A one-dimensional mixture of two Bose gases with contact repulsion

Spinless particles fill an infinite line, with ħ = 1, total density 1 and pair potentials λc δ(x − x′). We bound the ground-state energy per particle, E, at λ = 0.05, 0.2, 1 and 10.

Species | Density | Mass | c with A | c with B
A (boson) | 0.8 | 1 | 6 | 1
B (boson) | 0.2 | 1.25 | 1 | 3

Bounds on E and e(γ) are rounded outwards (lower ones down, upper ones up). Gaps come from the printed numbers.

A Lieb–Liniger gas of density n, inverse mass μ and coupling g has the energy density μn³e(γ)/2, with γ = g/(μn). Here e rises from γ at weak coupling to π²/3, and is enclosed from its integral equation, at the unrounded γ. The lowest state of any symmetry is bosonic, so this is a lower bound for any set of species that share μ and g. Split H into such pieces, where the μ's of those that hold a species add to at most its 1/mass, and the g's of those that hold a pair to at most its λc. The pieces' energies add to a lower bound.

λ | Piece | n | μ | g | γ | e(γ) ≥ | Energy
0.05 | AB | 1 | 0.2 | 0.05 | 0.250 | 0.20097 | 0.020097
0.05 | A | 0.8 | 0.8 | 0.25 | 0.391 | 0.29681 | 0.060787
0.05 | B | 0.2 | 0.6 | 0.1 | 0.833 | 0.55472 | 0.001331
So E ≥ 0.08221.
0.2 | AB | 1 | 0.21 | 0.2 | 0.952 | 0.6156 | 0.06464
0.2 | A | 0.8 | 0.79 | 1 | 1.58 | 0.8953 | 0.18107
0.2 | B | 0.2 | 0.59 | 0.4 | 3.39 | 1.449 | 0.00342
So E ≥ 0.2491.
1 | AB | 1 | 0.25 | 1 | 4.00 | 1.584 | 0.1980
1 | A | 0.8 | 0.75 | 5 | 8.33 | 2.177 | 0.4180
1 | B | 0.2 | 0.55 | 2 | 18.2 | 2.676 | 0.0059
So E ≥ 0.621.
10 | AB | 1 | 0.8 | 10 | 12.5 | 2.461 | 0.9844
10 | A | 0.8 | 0.2 | 50 | 313 | 3.248 | 0.1663
So E ≥ 1.150. Unused coupling: BB 20.

From above, a group of species shares one Lieb–Liniger wavefunction, with μ averaged over its particles and g over its pairs. Groups that overlap are independent, and add the mean field λc n n′ for each two of their species.

λ | Group | n | μ | g | γ | e(γ) ≤ | Energy
0.05 | A | 0.8 | 1 | 0.3 | 0.375 | 0.2866 | 0.073370
0.05 | B | 0.2 | 0.8 | 0.15 | 0.938 | 0.6082 | 0.001946
Mean field adds 0.008000, so E ≤ 0.08332.
0.2 | A | 0.8 | 1 | 1.2 | 1.50 | 0.8624 | 0.22077
0.2 | B | 0.2 | 0.8 | 0.6 | 3.75 | 1.532 | 0.00490
Mean field adds 0.03200, so E ≤ 0.2577.
1 | A | 0.8 | 1 | 6 | 7.50 | 2.097 | 0.5368
1 | B | 0.2 | 0.8 | 3 | 18.8 | 2.693 | 0.0086
Mean field adds 0.1600, so E ≤ 0.706.
10 | AB | 1 | 0.96 | 42.8 | 44.6 | 3.0141 | 1.4468
So E ≤ 1.447.

Method | λ = 0.05 | λ = 0.2 | λ = 1 | λ = 10
E ≥, pieces of one species (0.02 s per λ) | 0.07531 | 0.2256 | 0.545 | 0.809
E ≥, pieces of up to two species (0.03 s) | 0.08221 | 0.2491 | 0.621 | 1.150
E ≤, all independent | 0.08332 | 0.2577 | 0.706 | 2.410
E ≤, one group | 0.08711 | 0.2808 | 0.804 | 1.447
E ≤, all apart | 0.10521 | 0.3291 | 0.880 | 1.465
E ≤, best grouping | 0.08332 | 0.2577 | 0.706 | 1.447
best gap/upper bound | 1.3% | 3.3% | 12% | 21%